A semiclassical series with a proved remainder for a deep well in hyperbolic space

A particle in three-dimensional hyperbolic space of curvature −1 has H = −∇² + V with V = g²F² and F = cosh²r tanh r (ħ²/2m = 1), where r is the distance from a fixed point. E₀ is its lowest energy. Enclose E₀ for every g > 0.

Bounds are rounded outwards (lower ones down, upper ones up). Percentage gaps come from the rounded numbers as printed.

The ground state has no node, so work among radial states. Here ∇²ψ = ψ″ + 2ψ′ coth r, with weight sinh²r. Put y = sech²r ∈ (0, 1], so that y′ = −2y tanh r, tanh²r = 1 − y.

If exp(−∫W) decays, E₀ lies between the extremes of the local energy U = V + div W − W², where div W = W′ + 2W coth r. With W = gF + W₁, U = g(div F − 2FW₁) + A, where A = div W₁ − W₁². F grows while the corrections stay bounded, so the decay is assured.

Here div F = 4/y − 1, which is 3 where F = 0. W₁ = 2 tanh r makes the bracket equal to that everywhere, and A = 6y. Now
  A = 6y ≥ 0
  6 − A = 6 − 6y = 6(1 − y) ≥ 0
so 3g ≤ E₀ ≤ 3g + 6.

Next add W₂/g, with W₂ = (A − 6)/(2F) = −3y tanh r. Then U = 3g + 6 + B/g − W₂²/g², where B = div W₂ − 2W₁W₂ = −3y(7y − 4). Now
  B + 9 = 9 + 12y − 21y² = (1 − y)(9 + 21y) ≥ 0
  12/7 − B = 12/7 − 12y + 21y² = 21(y − 2/7)² ≥ 0
  4/3 − W₂² = 4/3 − 9y² + 9y³ = (y − 2/3)²(3 + 9y) ≥ 0
so 3g + 6 − 9/g − 4/(3g²) ≤ E₀ ≤ 3g + 6 + 12/(7g).

The earlier formula gives the better upper bound at g = 4, 16 and 64. At three couplings, the best bounds on E₀ and their gap as a share of the energy itself are
g | lower | upper | numerical (uncertified) | gap
4 | 15.66 | 18.00 | 16.87 | 14%
16 | 53.43 | 54.00 | 53.56 | 1.1%
64 | 197.859 | 198.000 | 197.869 | 0.071%